One qubit and two modes with rotating-wave and tilted coupling

With Pauli matrices X, Y, Z and untruncated oscillators a and b, in units of a's quantum,
H = 0.5Z + a†a + b†b + [(0.8X − 0.8iY)a† + h.c.] + (X + 0.5Z)(b + b†).
Bound the ground energy E from below, by sums of squares and by constraints on the ground state's moments.

Bounds are rounded outwards (lower ones down, upper ones up). Gaps and percentages come from the printed numbers, unless stated otherwise.

H is real. A Ritz state with up to 16 quanta gives E ≤ −2.028628, which is S ≈ 1.53 below the uncoupled level at −0.500. Dropping the squares A†A with A = 0.8X − 0.8iY + a and A†A with A = X + 0.5Z + b leaves −2.53 − 0.78Z, so E ≥ −3.3100, a gap of 0.84 S.

Any other squares A†A may be dropped too, if what remains acts on the qubit alone. Letting A combine a, a†, b, b† and qubit operators of the same symmetry gives −2.6792, closing 49% of that gap. Further terms in A, the best pair first, with the runners-up in brackets:
Za and Za†: −2.1868, 88% closed (in their place, the pair with Zb would reach about −2.2561 and that with Xb −2.4815).
iYb and iYb†: −2.1259, 92% closed (in their place, the pair with iYa would reach about −2.1362 and that with Zb −2.1377).
Zb and Zb†: −2.0887, 95% closed (in their place, the pair with Xb would reach about −2.1048 and that with Xa −2.1092).
Xa and Xa†: −2.0671, 97% closed (in their place, the pair with iYa would reach about −2.0690 and that with Xb −2.0739).

Pruned and rounded, such a certificate is H = R + Σ Qᵢⱼvᵢ†vⱼ, with Q positive semidefinite and given by its lower triangle:
v = (X, iY, a, a†, b, b†, Za, Za†, iYb, iYb†),
Q = [1.722; −0.196, 0.256; 0.345, −0.078, 0.374; 0.167, 0.004, 0.082, 0.054; 0.904, −0.016, −0.034, −0.005, 0.821; 0.096, −0.016, 0.005, 0.034, −0.016, 0.04; −0.435, 0.285, −0.054, −0.062, −0.038, −0.097, 0.499; 0.283, 0.003, 0.062, 0.054, 0.097, 0.038, −0.082, 0.073; −0.382, −0.039, −0.02, −0.038, −0.261, −0.022, 0.024, −0.074, 0.123; −0.118, 0.039, −0.038, −0.02, −0.022, −0.017, 0.074, −0.024, 0.016, 0.016].
Expanding reproduces H's terms with oscillators, for example:
Xa: 0.345 + 0.167 + 0.285 + 0.003 = 0.8
iYa: 0.435 + 0.283 + 0.078 + 0.004 = 0.8
Xb: 0.904 + 0.096 = 1
Zb: 0.382 + 0.118 = 0.5
a†a: 0.374 + 0.054 + 0.499 + 0.073 = 1
b†b: 0.821 + 0.04 + 0.123 + 0.016 = 1
b: −0.039 + 0.039 = 0
iYb: 0.016 − 0.016 = 0
a²: 0.082 − 0.082 = 0
ab: 0.005 − 0.005 = 0
What remains is R = −2.161, so E ≥ −2.161. This short version closes 90% of the first gap.

Allowing every A that is linear in the oscillators is the same as minimizing ⟨H⟩ over moments of degree 2 with all ⟨A†A⟩ ≥ 0, and gives −2.0671. An eigenstate also has ⟨[H, O]⟩ = 0, which that optimum violates. Of the most violated cases, these four gain most, with shares from unrounded bounds:
[H, Xb] = −1 + 0.5iY − Xb + iYb + 1.6(Zab − Za†b) + i(Yb² + Yb†b) has the mean 0.22. Imposed alone, it closes 32% of what is left.
[H, Xa] = −0.8 − 0.8Z − Xa + iYa + 1.6(Za² − Za†a) + i(Yab + Yb†a) has the mean 0.17. Imposed alone, it closes 12% of what is left.
[H, iYb] = 0.5X − Z + Xb − iYb − 1.6(Zab + Za†b) + Xb² + Xb†b − 2(Zb² + Zb†b) has the mean −0.24. Imposed alone, it closes 3.0% of what is left.
[H, iYa] = −0.8 − 0.8Z + Xa − iYa − 1.6(Za² + Za†a) + Xab + Xb†a − 2(Zab + Zb†a) has the mean −0.15. Imposed alone, it closes 2.1% of what is left.
A ground state has ⟨O†[H, O]⟩ ≥ 0 as well, since O cannot lower its energy. The cases that limit the fourth moments are
O = a²: ⟨1.6Xa†²a − 1.6iYa†²a + 2a†²a²⟩ ≤ 0.
O = ab: ⟨Xa†b†a + 0.5Za†b†a + 0.8Xa†b†b − 0.8iYa†b†b + 2a†b†ab⟩ ≤ 0.
O = b²: ⟨2Xb†²b + Zb†²b + 2b†²b²⟩ ≤ 0.

In the table O runs over the products whose commutator fits the degree, and ⟨Oᵢ†[H, Oⱼ]⟩ is a positive matrix.
constraints | moments | lower bound | gap/S | time
degree 2: squares | 32 | −2.0671 | 0.025 | 10 ms
and [H, O] | 32 | −2.0348 | 0.0040 | 10 ms
and O†[H, O] | 32 | −2.0347 | 0.0040 | 20 ms
degree 4: squares alone | 145 | −2.0671 | 0.025 | 50 ms
and O†[H, O] for O = a², ab, b² | 145 | −2.0342 | 0.0036 | 50 ms
and [H, O] | 145 | −2.02894 | 2.0e-4 | 50 ms
and O†[H, O] | 145 | −2.028655 | 1.8e-5 | 90 ms
Squares of degree 4 alone gain nothing, as their quartic terms cannot cancel. The solver's residuals are bounded with the ground state's ‖aᵏψ‖ ≤ 1.6ᵏ and ‖bᵏψ‖ ≤ 1.5ᵏ, which follow from taking those powers for O. Maximizing ⟨H⟩ under the last row's constraints gives E ≤ −1.931 with no trial state.

With ⟨H⟩ held below the Ritz bound, the sixth row encloses these moments of the equal mixture of ground states:
moment | first row's optimum (uncertified) | proved
⟨Z⟩ | −0.205 | [−0.38, −0.35]
⟨Xa⟩ | −0.674 | [−0.631, −0.626]
⟨iYa⟩ | −0.181 | [−0.108, −0.099]
⟨Xb⟩ | −0.958 | [−0.99, −0.96]
⟨Zb⟩ | −0.381 | [−0.436, −0.427]
⟨a²⟩ | 0.395 | [0.415, 0.425]
⟨a†a⟩ | 0.608 | [0.535, 0.542]
⟨b†b⟩ | 1.092 | [1.15, 1.19]